Solvable potentials from below for a quartic single well

(a) A particle on the line has H = −d²/dx² + V with V = 9x⁴ − 9x³ − x (ħ²/2m = 1). E₀ < E₁ < … are its levels. Bound the first levels from below, each by its own solvable potential, and enclose the spacing E₁ − E₀.
(b) As in (a), with V = 9x⁴ − 9x³ − 9x.

Bounds are rounded outwards (lower ones down, upper ones up). Percentages and bounds on E₁ − E₀ come from the rounded numbers as printed.

(a) By the min–max principle, V ≥ V₀ + C everywhere puts each level at least C above the matching level of V₀. The best V₀ can differ for each n.

Level n = 0. The harmonic potential V₀ = 4x² − 4x has levels eₙ = 2(2n + 1) − 1. Since
  V − V₀ + 5/4 = 9x⁴ − 9x³ − 4x² + 3x + 5/4 = 9(x² − x/2 − 7/20)² + (1/20)(x − 3/2)² + 7/200 ≥ 0
min–max gives E₀ ≥ 1 − 5/4 = −1/4.

Level n = 1. The harmonic potential V₀ = 25x²/4 − 5x has levels eₙ = (5/2)(2n + 1) − 1. Since
  V − V₀ + 19/8 = 9x⁴ − 9x³ − 25x²/4 + 4x + 19/8 = 9(x² − x/2 − 1/2)² + (1/2)(x − 1/2)² ≥ 0
min–max gives E₁ ≥ 13/2 − 19/8 = 33/8.

Level n = 2. The harmonic potential V₀ = 100x²/9 − 200x/27 has levels eₙ = (10/3)(2n + 1) − 100/81. Since
  V − V₀ + 43/8 = 9x⁴ − 9x³ − 100x²/9 + 173x/27 + 43/8 = 9(x² − x/2 − 3/4)² + (5/36)(x − 37/30)² + 41/405 ≥ 0
min–max gives E₂ ≥ 1250/81 − 43/8 = 6517/648.

Upper bounds. The eigenvalues of H on any two-dimensional subspace, its Ritz values, lie above E₀ and E₁ in turn. Take φ = e^(−5(x − 1/3)²/3) and the orthogonal χ = (x − 1/3)φ. Matrix elements are taken as (g, Hh) = ∫(g′h′ + Vgh). Averaging over the normalized φ², x is Gaussian with mean 1/3 and variance 3/20, so ⟨x⟩ = 1/3, ⟨x²⟩ = 47/180, ⟨x³⟩ = 101/540, ⟨x⁴⟩ = 5827/32400, ⟨x⁵⟩ = 3347/19440 and ⟨x⁶⟩ = 224269/1166400. Then
  (φ, Hφ) = ⟨9x⁴ − 9x³ + 100x²/9 − 227x/27 + 100/81⟩ = 5827/3600 − 101/60 + 235/81 − 227/81 + 100/81 = 4567/3600
  (φ, Hχ) = ⟨9x⁵ − 12x⁴ + 127x³/9 − 109x²/9 + 19x/27 + 170/243⟩ = 3347/2160 − 5827/2700 + 12827/4860 − 5123/1620 + 19/81 + 170/243 = −79/400
  (χ, Hχ) = ⟨9x⁶ − 15x⁵ + 163x⁴/9 − 454x³/27 + 38x²/27 + 653x/243 + 289/729⟩ = 224269/129600 − 3347/1296 + 949801/291600 − 22927/7290 + 893/2430 + 653/729 + 289/729 = 883/960
  ‖χ‖² = ⟨x² − 2x/3 + 1/9⟩ = 47/180 − 2/9 + 1/9 = 3/20
The Ritz values solve (E − 4567/3600)(E − 883/144) = 6241/24000, so E₀ ≤ 13321/3600 − √((1459/600)² + 6241/24000) < 1.3 and E₁ ≤ 13321/3600 + √((1459/600)² + 6241/24000) < 6.2.

So −0.3 ≤ E₀ ≤ 1.3 and 4.1 ≤ E₁ ≤ 6.2, which gives 2.8 ≤ E₁ − E₀ ≤ 6.5. Numerically (not certified) the levels are 1.02, 6.02 and 13.05, so the lower bounds −0.3, 4.1 and 10.0 miss by 26%, 38% and 61% of the first spacing.

(b) Level n = 0. The harmonic potential V₀ = 25x²/4 − 25x/2 has levels eₙ = (5/2)(2n + 1) − 25/4. Since
  V − V₀ + 11/4 = 9x⁴ − 9x³ − 25x²/4 + 7x/2 + 11/4 = (x − 1)²[9(x + 1/2)² + 1/2] ≥ 0
min–max gives E₀ ≥ −15/4 − 11/4 = −13/2.

Level n = 1. The harmonic potential V₀ = 100x²/9 − 400x/27 has levels eₙ = (10/3)(2n + 1) − 400/81. Since
  V − V₀ + 6 = 9x⁴ − 9x³ − 100x²/9 + 157x/27 + 6 = (x − 7/6)²[9(x + 2/3)² + 4/45] + (11/20)(x − 8/9)² ≥ 0
min–max gives E₁ ≥ 410/81 − 6 = −76/81.

Level n = 2. With the same comparison to V₀ = 100x²/9 − 400x/27, min–max gives E₂ ≥ 950/81 − 6 = 464/81.

Upper bounds. Take φ = e^(−2(x − 2/3)²) and the orthogonal χ = (x − 2/3)φ. Averaging over the normalized φ², x is Gaussian with mean 2/3 and variance 1/8, so ⟨x⟩ = 2/3, ⟨x²⟩ = 41/72, ⟨x³⟩ = 59/108, ⟨x⁴⟩ = 2995/5184, ⟨x⁵⟩ = 5119/7776 and ⟨x⁶⟩ = 298583/373248. Then
  (φ, Hφ) = ⟨9x⁴ − 9x³ + 16x² − 91x/3 + 64/9⟩ = 2995/576 − 59/12 + 82/9 − 182/9 + 64/9 = −2141/576
  (φ, Hχ) = ⟨9x⁵ − 15x⁴ + 22x³ − 41x² + 70x/3 − 56/27⟩ = 5119/864 − 14975/1728 + 649/54 − 1681/72 + 140/9 − 56/27 = −113/192
  (χ, Hχ) = ⟨9x⁶ − 21x⁵ + 32x⁴ − 167x³/3 + 140x²/3 − 332x/27 + 49/81⟩ = 298583/41472 − 35833/2592 + 2995/162 − 9853/324 + 1435/54 − 664/81 + 49/81 = 1999/4608
  ‖χ‖² = ⟨x² − 4x/3 + 4/9⟩ = 41/72 − 8/9 + 4/9 = 1/8
The Ritz values solve (E + 2141/576)(E − 1999/576) = 12769/4608, so E₀ ≤ −71/576 − √((115/32)² + 12769/4608) < −4.0 and E₁ ≤ −71/576 + √((115/32)² + 12769/4608) < 3.9.

So −6.5 ≤ E₀ ≤ −4.0 and −1.0 ≤ E₁ ≤ 3.9, which gives 3.0 ≤ E₁ − E₀ ≤ 10.4. Numerically (not certified) the levels are −4.25, 3.46 and 10.65, so the lower bounds −6.5, −1.0 and 5.7 miss by 29%, 58% and 64% of the first spacing.